The low levels of NeH₈¹⁷⁺ as a centred cube

Nucleus 1 (charge 10) is at the origin; nuclei 2–9 (charge 1) are 2 from the origin along (±1,±1,±1). They are held fixed. An electron in ℝ³, at distances r₁, …, r₉ from them, has H = −½Δ − 10/r₁ − 1/r₂ − … − 1/r₉ in atomic units. Which levels lie below −8, and in what order?

Bounds are rounded outwards (lower ones down, upper ones up). Gaps come from the printed bounds.

The point group Oh makes the sites within {2–9} equivalent. Its 10 symmetry sectors are named here by a function that belongs to each, about the centroid, (s) being the invariant one; (x²−y²) is 2-fold, and (x,y,z) and (xy) are 3-fold. The second level of (s) is called 2(s). One s orbital on each of the 9 sites spans 2×(s), (x,y,z), (xy) and (xyz).

Charge 10 alone has shells at −50, −25/2 and −50/9, and the others add −4.00 at its site. First-order perturbation theory within each shell is uncertified, and its states needn't resemble the true ones. Matched to each sector's levels by rank, it puts 1(s) near −54.00, 1(x,y,z) near −16.50, 2(s) near −16.50, 1(xy) near −9.588, 2(x,y,z) near −9.532, 3(s) near −9.520 and 1(x²−y²) near −9.486.

By Birman–Schwinger, the levels below −(4)²/2 are as many as the eigenvalues above 4 of Σ ZᵢPᵢₙ/n, where Zᵢ is site i's charge and Pᵢₙ projects on its shell n of Sturmians (hydrogen orbitals with exponent 4) in the inner product of −½Δ + 8. Past shell N, replacing 1/n by 0 can only lower that count, and by 1/(N+1) only raise it. The larger count is finite once 18/(N+1) < 4, from N = 4 on. Interval arithmetic gives these numbers of levels in each sector, and of states in all:
N | (s) | (x,y,z) | (xy) | (x²−y²) | others | states | time
2 | ≥2 | ≥1 | ≥0 | ≥0 | ≥0 | ≥5 | 8 ms
3 | ≥2 | ≥1 | ≥0 | ≥0 | ≥0 | ≥5 | 8 ms
4 | 2–5 | 1–5 | 0–3 | 0–2 | 0–3 | 5–38 | 30 ms
6 | 3 | 2 | 0–1 | 0–1 | 0 | 9–14 | 40 ms
8 | 3 | 2 | 1 | 1 | 0 | 14 | 70 ms
So exactly 14 states, not counting spin, lie below −8.

Moving the exponent from 4 until a count changes encloses each level E.
level | N=4 (60 ms) | N=8 (0.1 s) | N=16 (2.4 s) | functions | last gap/(−E)
1(s) | [−67.3, −49.9] | [−59.3, −50.0] | [−55.3, −52.3] | 383 | 6%
2(s) | [−21.8, −12.9] | [−18.1, −15.6] | [−17.02, −16.04] | 383 | 6%
3(s) | [−12.5, −7.0] | [−10.3, −9.1] | [−9.81, −9.36] | 383 | 5%
1(x,y,z) | [−21.8, −12.6] | [−17.7, −14.5] | [−16.62, −16.25] | 936 | 2%
2(x,y,z) | [−12.4, −7.1] | [−10.3, −8.6] | [−9.65, −9.40] | 936 | 3%
1(xy) | [−12.3, −6.6] | [−9.82, −8.89] | [−9.608, −9.570] | 916 | 0.4%
1(x²−y²) | [−12.3, −6.6] | [−9.73, −8.76] | [−9.502, −9.460] | 573 | 0.4%
Of 17 pairs of levels in different sectors, these columns order 10, 10 and 11. N = 16 proves 1(s) < (2(s), 1(x,y,z), overlapping) < (3(s), 2(x,y,z), 1(xy), 1(x²−y²), not fully ordered).

The counts are also what Lehmann's method needs. If (H−λ)(H+8) is negative on the span of m independent trial functions of a sector, the top m of its counted levels lie above λ. With Ritz's upper bounds, even-tempered s, p, d and f Gaussians of that symmetry give
1(s) in [−54.0015, −53.9999], 2(s) in [−16.5017, −16.4998] and 3(s) in [−9.5575, −9.5511] (100 functions, 14 s);
1(x,y,z) in [−16.50077, −16.49992] and 2(x,y,z) in [−9.5611, −9.5558] (126 functions, 76 s);
1(xy) in [−9.6008, −9.5987] (116 functions, 73 s);
1(x²−y²) in [−9.4967, −9.4917] (50 functions, 40 s).
Taking the better of each pair of bounds, 1(s) < (2(s), 1(x,y,z), overlapping) < 1(xy) < (2(x,y,z), 3(s), overlapping) < 1(x²−y²).

Among the pairs of levels in different sectors that the first-order estimate orders, these bounds confirm 15 and reverse none.

With all lengths times 0.5, N = 16 gives 1(s) in [−58.5, −57.3], 2(s) in [−20.66, −20.23], 1(x,y,z) in [−20.500, −20.445], 1(xy) in [−13.2485, −13.2426], 2(x,y,z) in [−12.444, −12.373], 3(s) in [−12.25, −11.87] and 1(x²−y²) in [−12.5988, −12.5946]. So on the way 2(x,y,z) crosses 1(x²−y²) and 3(s) crosses 1(x²−y²).